The kinetic energy of HBeNC from energy bounds alone

HBeNC is linear, in the order H–Be–N–C along z. It has Be–H = 1.32 Å, Be–N = 1.53 Å and N–C = 1.18 Å. Ĥ is the Coulomb Hamiltonian of 8 electrons (10 more are frozen) in 9 orbitals: 1π⁴ 6σ² 7σ² of Hartree–Fock (RHF) in cc-pVDZ, and the lowest 5 of the 7 virtual combinations closest to the ANO-RCC-MB space. Its rounded integrals define a finite-basis problem, not the continuum one. Energies are in mEh, with totals counted from E(RHF) = −107.559 Eh. The Fock levels are 1π −506 (67% on N), 6σ −492 (47% on H), 7σ −480 (80% on C), 2π 101 (80% on Be), 8σ 296 (67% on Be) and 3π 318 (52% on C). Percentages are uncertified weights of orbitals on atoms and, below, of vectors in excitations i → a of the RHF determinant (only the largest are listed).

ψ is the lowest of 1386 ¹A₁ states (in C₂v), and A is the kinetic energy, ½Σp² over the 8 active electrons (in Eh). Operators are projected on these states. Enclose ⟨A⟩ in ψ from the concavity of the lowest energy of Ĥ + λA, using a sharp floor under the second level and these trial states, found anew at each λ in fixed orbitals: configuration interaction truncated by excitation rank. Bounds are rounded outwards. Widths are taken from the printed bounds; other table entries, intermediate steps and diagnostics use unrounded values.

As exceptions, the worked example's bounds on ⟨A⟩, its δ, each λ* and ratios quoted in the text come from the printed numbers. The Ritz bound U is rounded up, and Temple's L down.

Shell by shell, RHF gives 4×1.349 (1π) + 2×0.691 (6σ) + 2×1.346 (7σ) ≈ 9.47. A's spectrum lies between A₋ = 5.5 and A₊ = 15.6. With ψ as a trial state, the lowest ¹A₁ level of Ĥ + λ(A − 9.5) obeys E₀(λ) ≤ E₀(0) + λ(⟨A⟩ − 9.5). So ⟨A⟩ is enclosed by a Ritz bound U ≥ E₀(0) and Temple's L = E − σ²/(β − E) ≤ E₀(±λ), where E and σ are a trial state's mean energy and spread. β is the second level (at λ = 0, 79% 1π → 2π) rounded down, and is proved by an untimed Cholesky factorization after lifting the lowest state. λ is in mEh per Eh.

CISDT (280 functions) has U = −69.6. At λ = 100, L = −86.26 − 56.800²/(210 + 86.26) ≈ −97.2, so ⟨A⟩ ≥ 9.5 + (−97.2 + 69.6)/100 ≈ 9.22. At λ = −100, L = −91.15 − 53.825²/(177 + 91.15) ≈ −102.0, so ⟨A⟩ ≤ 9.5 + (−69.6 + 102.0)/100 ≈ 9.83.
λ | E | σ | β | L | ⟨A⟩
−500 | −611.4 | 181 | −650 | none | –
−200 | −148.4 | 58.9 | 34 | −167.5 | ≤ 9.99
−100 | −91.2 | 53.8 | 177 | −102.0 | ≤ 9.83
−50 | −75.8 | 56.8 | 221 | −86.7 | ≤ 9.85
−20 | −71.0 | 58.2 | 235 | −82.1 | ≤ 10.13
0 | −69.7 | 58.9 | 238 | −81.0 | –
20 | −69.9 | 59.1 | 238 | −81.3 | ≥ 8.91
50 | −73.1 | 58.8 | 231 | −84.6 | ≥ 9.20
100 | −86.3 | 56.8 | 210 | −97.2 | ≥ 9.22
200 | −140.6 | 50.4 | 142 | −149.7 | ≥ 9.09
500 | −492.8 | 72.4 | −212 | −511.5 | ≥ 8.61

Summed over excited states, the uncertified curvature −E₀″(0) is χ = 2×0.506²/390 (81% 1π → 2π) + 2×0.275²/447 (43% 7σ → 8σ) + 2×0.447²/698 (37% 1π → 3π) + 2×0.456²/708 (31% 1π → 3π) + … ≈ 0.00379. If the uncertainty δ = U − L(0) = 11.4 and χ stayed constant, ±λ would give a width of 2δ/λ + χλ, which is least, 0.59, at λ* = √(22.8/0.00379) ≈ 78. Of the actual 0.61, rounding aside, about 63% comes from curvature, 31% from the errors of L and the rest from the error of U.

For each trial space, trying round λ in a range set by λ*, the excitation gap and A's spread, and with the width in units of 0.0575, the distance from RHF's 9.4707 to the uncertified true 9.5282:
trial | dimension | ms each | δ | λ* | best λ tried | lower | upper | width
RHF | 1 | <0.1 | 360 | 440 | ±100 | A₋ | 16 | 180
CISD | 68 | 0.7 | 30 | 130 | ±100 | 9.0 | 10.4 | 24
CISDT | 280 | 6 | 11 | 78 | ±100 | 9.22 | 9.83 | 11
CISDTQ | 726 | 47 | 0.40 | 15 | ±20 | 9.46 | 9.59 | 2.3
CISDTQ5 | 1128 | 200 | 0.11 | 7.6 | ±10 | 9.498 | 9.558 | 1.0
CISDTQ56 | 1339 | 360 | 0.0012 | 0.80 | ±1 | 9.5250 | 9.5313 | 0.11

From CISDT to CISDTQ56, δ shrinks 9200-fold and the width 97-fold. The RHF value, 9.47074, is first excluded by CISDTQ5, and CISDTQ56 proves that correlation in this space raises ⟨A⟩ by 0.0542 to 0.0606 Eh. Of the uncertified shift, 0.0575, changes of occupation (chiefly 1π −0.095, 6σ −0.012, 7σ −0.020, 2π +0.030 and 3π +0.090) supply 0.0577. The other −0.0002 is off-diagonal, A_pq times the density matrix, with its largest terms from 1π–3π (4×0.549×(−0.0183) ≈ −0.040), 2π–3π (4×0.363×0.0205 ≈ 0.030) and 1π–2π (4×0.222×0.0187 ≈ 0.017).

Varying Be–N, with new orbitals, CISDTQ56 gives:
Be–N | RHF value | β − U | δ | λ | lower | upper
1.30 Å | 9.528 | 311 | 0.0016 | ±1 | 9.5705 | 9.5781
1.53 Å | 9.471 | 309 | 0.0012 | ±1 | 9.5250 | 9.5313
1.80 Å | 9.431 | 306 | 0.0011 | ±1 | 9.4896 | 9.4950
2.10 Å | 9.398 | 272 | 0.0014 | ±1 | 9.4528 | 9.4585
2.40 Å | 9.441 | 199 | 0.0023 | ±1 | 9.4866 | 9.4946

So ⟨A⟩ is lower at 2.10 Å than at any other value shown.